Kerr modes with hopping on a square with a triangular roof

The a are boson annihilation operators, with no limit on the numbers n = a†a. Enclose the lowest eigenvalue E₀ of
  (a) H = 4a₁†a₁ + 4a₂†a₂ + 4a₃†a₃ + 4a₄†a₄ + 2a₅†a₅ + a₁†²a₁² + a₂†²a₂² + a₃†²a₃² + a₄†²a₄² + a₅†²a₅² − (a₂†a₁ + 6a₄†a₁ + 6a₅†a₁ + 8a₁² + 6a₃†a₂ + 6a₅†a₂ + 8a₂² + 6a₄†a₃ + 6a₃² + 6a₄² + 6a₅² + h.c.)
  (b) H = −4a₁†a₁ − 4a₂†a₂ + 6a₃†a₃ + 4a₄†a₄ + 4a₅†a₅ + a₁†²a₁² + a₂†²a₂² + 3a₃†²a₃² + a₄†²a₄² + a₅†²a₅² − (4a₂†a₁ + 2a₄†a₁ + 2a₅†a₁ + 8a₁² + 3a₃†a₂ + 3a₅†a₂ + 4a₂² + 2a₄†a₃ + 4a₃² + 8a₄² + 4a₅² + h.c.)
  (c) H = 4a₁†a₁ − 8a₂†a₂ + 4a₃†a₃ + 4a₄†a₄ − 8a₅†a₅ + a₁†²a₁² + a₂†²a₂² + a₃†²a₃² + 3a₄†²a₄² + 2a₅†²a₅² − (a₂†a₁ + 6a₄†a₁ + 3a₅†a₁ + 4a₁² + 3a₃†a₂ + 3a₅†a₂ + 8a₂² + 6a₄†a₃ + 6a₃² + 4a₄² + 6a₅² + h.c.)

Bounds are rounded outwards (lower ones down, upper ones up). Percentages come from the rounded numbers as printed.

(a) With |A|² = A†A, put each term that changes the n's into a square:
  |a₁ − a₂|² = a₁†a₁ + a₂†a₂ − (a₂†a₁ + h.c.)
  6|a₁ − a₄|² = 6a₁†a₁ + 6a₄†a₄ − (6a₄†a₁ + h.c.)
  6|a₁ − a₅|² = 6a₁†a₁ + 6a₅†a₅ − (6a₅†a₁ + h.c.)
  6|a₂ − a₃|² = 6a₂†a₂ + 6a₃†a₃ − (6a₃†a₂ + h.c.)
  6|a₂ − a₅|² = 6a₂†a₂ + 6a₅†a₅ − (6a₅†a₂ + h.c.)
  6|a₃ − a₄|² = 6a₃†a₃ + 6a₄†a₄ − (6a₄†a₃ + h.c.)
  (2/3)|−12 + a₁²|² = 96 + (2/3)a₁†²a₁² − (8a₁² + h.c.)
  (2/3)|−12 + a₂²|² = 96 + (2/3)a₂†²a₂² − (8a₂² + h.c.)
  (3/5)|−10 + a₃²|² = 60 + (3/5)a₃†²a₃² − (6a₃² + h.c.)
  (3/5)|−10 + a₄²|² = 60 + (3/5)a₄†²a₄² − (6a₄² + h.c.)
  (6/11)|−11 + a₅²|² = 66 + (6/11)a₅†²a₅² − (6a₅² + h.c.)
Since a†²a² = n(n − 1), what is left is −378 and a function of each whole number n:
  (1/3)n₁(n₁ − 1) − 9n₁ ≥ −196/3, at n₁ = 14
  (1/3)n₂(n₂ − 1) − 9n₂ ≥ −196/3, at n₂ = 14
  (2/5)n₃(n₃ − 1) − 8n₃ ≥ −44, at n₃ = 10
  (2/5)n₄(n₄ − 1) − 8n₄ ≥ −44, at n₄ = 10
  (5/11)n₅(n₅ − 1) − 10n₅ ≥ −60, at n₅ = 11
The squares are nonnegative, so adding all this gives E₀ ≥ −1970/3 ≥ −656.6667.

For an upper bound, take coherent states with α = (3.5, 3.5, 3, 3, 3.5), which replace each a and a† by its α. Then ⟨H⟩ = 4·12.25 + 4·12.25 + 4·9 + 4·9 + 2·12.25 + 150.0625 + 150.0625 + 81 + 81 + 150.0625 − 2·12.25 − 12·10.5 − 12·12.25 − 16·12.25 − 12·10.5 − 12·12.25 − 16·12.25 − 12·9 − 12·9 − 12·9 − 12·12.25 = −626.8125.

Hence −656.6667 ≤ E₀ ≤ −626.8125, a gap of 4.8% of the trial energy's depth below the vacuum (at 0).

(b) Take
  (1/5)|4a₁ − 5a₂|² = (16/5)a₁†a₁ + 5a₂†a₂ − (4a₂†a₁ + h.c.)
  (1/3)|2a₁ − 3a₄|² = (4/3)a₁†a₁ + 3a₄†a₄ − (2a₄†a₁ + h.c.)
  (1/3)|2a₁ − 3a₅|² = (4/3)a₁†a₁ + 3a₅†a₅ − (2a₅†a₁ + h.c.)
  (3/2)|a₂ − 2a₃|² = (3/2)a₂†a₂ + 6a₃†a₃ − (3a₃†a₂ + h.c.)
  (1/2)|2a₂ − 3a₅|² = 2a₂†a₂ + (9/2)a₅†a₅ − (3a₅†a₂ + h.c.)
  |2a₃ − a₄|² = 4a₃†a₃ + a₄†a₄ − (2a₄†a₃ + h.c.)
  (2/3)|−12 + a₁²|² = 96 + (2/3)a₁†²a₁² − (8a₁² + h.c.)
  (2/5)|−10 + a₂²|² = 40 + (2/5)a₂†²a₂² − (4a₂² + h.c.)
  2|−2 + a₃²|² = 8 + 2a₃†²a₃² − (4a₃² + h.c.)
  |−8 + a₄²|² = 64 + a₄†²a₄² − (8a₄² + h.c.)
  (2/3)|−6 + a₅²|² = 24 + (2/3)a₅†²a₅² − (4a₅² + h.c.)
What is left is −232 and
  (1/3)n₁(n₁ − 1) − (148/15)n₁ ≥ −78, at n₁ = 15
  (3/5)n₂(n₂ − 1) − (25/2)n₂ ≥ −143/2, at n₂ = 11
  n₃(n₃ − 1) − 4n₃ ≥ −6, at n₃ = 2
  nothing on site 4
  (1/3)n₅(n₅ − 1) − (7/2)n₅ ≥ −11, at n₅ = 6
So E₀ ≥ −797/2 = −398.5.

For an upper bound, take coherent states with α = (3.5, 3, 1.5, 3, 2.5). Then ⟨H⟩ = −4·12.25 − 4·9 + 6·2.25 + 4·9 + 4·6.25 + 150.0625 + 81 + 3·5.0625 + 81 + 39.0625 − 8·10.5 − 4·10.5 − 4·8.75 − 16·12.25 − 6·4.5 − 6·7.5 − 8·9 − 4·4.5 − 8·2.25 − 16·9 − 8·6.25 = −375.1875.

Hence −398.5 ≤ E₀ ≤ −375.1875, a gap of 6.2% of the trial energy's depth below the vacuum (at 0).

(c) Take
  (1/6)|3a₁ − 2a₂|² = (3/2)a₁†a₁ + (2/3)a₂†a₂ − (a₂†a₁ + h.c.)
  |2a₁ − 3a₄|² = 4a₁†a₁ + 9a₄†a₄ − (6a₄†a₁ + h.c.)
  3|a₁ − a₅|² = 3a₁†a₁ + 3a₅†a₅ − (3a₅†a₁ + h.c.)
  (1/2)|2a₂ − 3a₃|² = 2a₂†a₂ + (9/2)a₃†a₃ − (3a₃†a₂ + h.c.)
  (1/2)|2a₂ − 3a₅|² = 2a₂†a₂ + (9/2)a₅†a₅ − (3a₅†a₂ + h.c.)
  |2a₃ − 3a₄|² = 4a₃†a₃ + 9a₄†a₄ − (6a₄†a₃ + h.c.)
  (2/3)|−6 + a₁²|² = 24 + (2/3)a₁†²a₁² − (4a₁² + h.c.)
  (2/3)|−12 + a₂²|² = 96 + (2/3)a₂†²a₂² − (8a₂² + h.c.)
  (3/4)|−8 + a₃²|² = 48 + (3/4)a₃†²a₃² − (6a₃² + h.c.)
  |−4 + a₄²|² = 16 + a₄†²a₄² − (4a₄² + h.c.)
  (6/7)|−7 + a₅²|² = 42 + (6/7)a₅†²a₅² − (6a₅² + h.c.)
What is left is −226 and
  (1/3)n₁(n₁ − 1) − (9/2)n₁ ≥ −35/2, at n₁ = 7
  (1/3)n₂(n₂ − 1) − (38/3)n₂ ≥ −380/3, at n₂ = 19
  (1/4)n₃(n₃ − 1) − (9/2)n₃ ≥ −45/2, at n₃ = 9
  2n₄(n₄ − 1) − 14n₄ ≥ −32, at n₄ = 4
  (8/7)n₅(n₅ − 1) − (31/2)n₅ ≥ −121/2, at n₅ = 7
So E₀ ≥ −2911/6 ≥ −485.1667.

For an upper bound, take coherent states with α = (2.5, 4, 3, 2, 2.5). Then ⟨H⟩ = 4·6.25 − 8·16 + 4·9 + 4·4 − 8·6.25 + 39.0625 + 256 + 81 + 3·16 + 2·39.0625 − 2·10 − 12·5 − 6·6.25 − 8·6.25 − 6·12 − 6·10 − 16·16 − 12·6 − 12·9 − 8·4 − 12·6.25 = −441.3125.

Hence −485.1667 ≤ E₀ ≤ −441.3125, a gap of 9.9% of the trial energy's depth below the vacuum (at 0).